Density-matrix conditions for a 12-site piece of the triangular lattice in the Hubbard model

The sites, with one orbital each, lie on a triangular grid:

   1
 2   3   4       5
       6   7   8   9
        10  11
          12

The 19 nearest-neighbour bonds are 1–2–3–4, 6–7–8–9, 10–11–12, 1–3, 3–6, 4–6, 4–7, 5–8, 5–9, 6–10, 7–10, 7–11, 8–11 and 10–12. The Hamiltonian is H = −Σ tᵢⱼhᵢⱼ + U Σ nᵢ↑nᵢ↓, where hᵢⱼ = Σσ (c†ᵢσ cⱼσ + h.c.) hops along a bond. The hopping tᵢⱼ is 1.5 on 4–6, and 1 on the other bonds, with U = 8.

We bound E₀, the lowest energy of this finite lattice model with 11 electrons and any spin, by minimizing ⟨H⟩ under conditions that every two-electron density matrix obeys. The dual solutions are verified in interval arithmetic.

Bounds are rounded outwards (lower ones down, upper ones up). Gaps, gains and their percentages come from the printed numbers.

The one-electron levels are −3.798, −2.511, −1.837, −1.295, −0.055, 0.578, 1 (twice), 1.250, 1.652, 1.898 and 2.117, so 11 free electrons leave an open shell, with one in the orbital at 0.578. The best determinant found gives E₀ ≤ −5.828 and a Lanczos vector of spin 1/2 over 731,808 determinants gives E₀ ≤ −7.919, a correlation energy of 2.091.

Averaged over spin rotations and the four permutations of the sites that preserve H, the one- and two-electron density matrices have 2967 distinct entries, which fix ⟨H⟩ and are tied by ⟨Σnᵢ⟩ = 11 and ⟨c†c(Σnᵢ − 11)⟩ = 0. Condition D asks for ⟨A†A⟩ ≥ 0 for every combination A of products cc, which gives blocks of 78 singlet and 66 triplet pairs. Alone, it lets all 55 electron pairs take the ground state of two electrons with the one-body terms divided by 10. That energy is at least −0.6695 for a singlet and −0.6310 for a triplet, so E₀ ≥ 55×(−0.6695) = −36.8225. This puts 9.52 electrons in one orbital.

Q does the same for c†c†, and G for c†c less a constant, with 144 charge and 144 spin operators. T1 and T2 ask for ⟨A†A + AA†⟩ ≥ 0 with A made of ccc or of c†cc, in which three-electron terms cancel. Here their terms lie on at most two sites or on one of the 32 connected triples. Symmetry splits the blocks further.

conditions | largest block | seconds | E₀ ≥ | gap/correlation energy
DQ | 57 | 7.8 | −13.930 | 287%
DG | 102 | 11 | −9.979 | 99%
DQG | 102 | 11 | −9.807 | 90%
DQG + T1 | 146 | 16 | −9.116 | 57%
DQG + T2 terms within a bond | 106 | 13 | −9.675 | 84%
DQG + T2 terms on any two sites | 286 | 18 | −9.133 | 58%
DQG + T1 + T2 | 448 | 57 | −8.712 | 38%

The optima found violate the missing conditions by these lowest eigenvalues, for A with a unit vector of coefficients over distinct products of spin orbitals.

optimum | Q (singlet, triplet) | G (charge, spin) | T1 (spin ½, 3/2) | T2 (spin ½, 3/2)
D | −4.2, −4.2 | −12, −43 | −3.9, −3.5 | −30, −30
DQ | imposed | −0.77, −0.93 | −0.16, −0.084 | −0.91, −0.91
DG | −0.094, −0.019 | imposed | −0.089, −0.042 | −0.11, −0.070
DQG | imposed | imposed | −0.082, −0.045 | −0.10, −0.067
DQG + T1 | imposed | imposed | imposed | −0.046, −0.046

A most violated T2 operator at the DQG optimum has 1%, 69% and 30% of its weight on one, two and three sites. Of the 1.095 that T1 and T2 gain together, T1 alone brings 63% and T2 within bonds 12%. Taking one block out of DQG lowers its unrounded bound by 0.682 for D's singlets, 0.598 for G's spin block, 0.167 for Q's singlets, 0.165 for G's charge block and 0.002 for D's triplets, and by under 0.001 for Q's triplets. Some of the uncertified optimal moments compare with the symmetry-averaged trial state's as follows.

moment | DQ | DQG | all five | trial state
⟨n₁⟩ | 0.925 | 0.929 | 0.950 | 0.967
⟨n₃⟩ | 0.897 | 0.904 | 0.903 | 0.952
⟨n₄⟩ | 0.899 | 0.896 | 0.883 | 0.863
⟨n₅⟩ | 0.925 | 0.931 | 0.951 | 0.952
⟨n₆⟩ | 0.901 | 0.883 | 0.860 | 0.850
⟨n₁↑n₁↓⟩ | 0.010 | 0.021 | 0.029 | 0.029
⟨n₃↑n₃↓⟩ | 0.009 | 0.025 | 0.041 | 0.044
⟨n₄↑n₄↓⟩ | 0.011 | 0.034 | 0.042 | 0.048
⟨n₅↑n₅↓⟩ | 0.012 | 0.021 | 0.028 | 0.029
⟨n₆↑n₆↓⟩ | 0.013 | 0.037 | 0.048 | 0.053
⟨h₁₂⟩ | 1.141 | 0.805 | 0.736 | 0.921
⟨h₁₃⟩ | 0.778 | 0.614 | 0.559 | 0.336
⟨h₃₄⟩ | 0.707 | 0.624 | 0.640 | 0.488
⟨h₃₆⟩ | 0.571 | 0.544 | 0.570 | 0.415
⟨h₄₆⟩ | 1.147 | 0.948 | 0.975 | 1.154
⟨S₁·S₂⟩ | −1.179 | −0.430 | −0.380 | −0.654
⟨S₁·S₃⟩ | −0.555 | −0.199 | −0.155 | −0.017
⟨S₃·S₄⟩ | −0.404 | −0.193 | −0.186 | −0.099
⟨S₃·S₆⟩ | −0.233 | −0.119 | −0.105 | −0.024
natural occupation 5 | 1.737 | 1.251 | 1.231 | 1.420
natural occupation 6 | 0.608 | 0.818 | 0.819 | 0.935
natural occupation 7 | 0.354 | 0.527 | 0.582 | 0.507

As U varies, the first three rungs give these lower bounds.

U | best determinant | trial spin | E₀ ≤ | DQ | DG | DQG | last gap/correlation energy
−4 | −29.393 | 1/2 | −31.153 | −221.140 | −32.805 | −32.489 | 76%
1 | −15.897 | 1/2 | −16.060 | −16.762 | −16.170 | −16.138 | 48%
2 | −13.391 | 1/2 | −14.042 | −15.856 | −14.437 | −14.343 | 46%
4 | −9.199 | 1/2 | −11.005 | −14.857 | −12.126 | −11.980 | 54%
8 | −5.828 | 1/2 | −7.919 | −13.930 | −9.979 | −9.807 | 90%
16 | −3.881 | 1/2 | −5.775 | −13.191 | −8.780 | −8.406 | 139%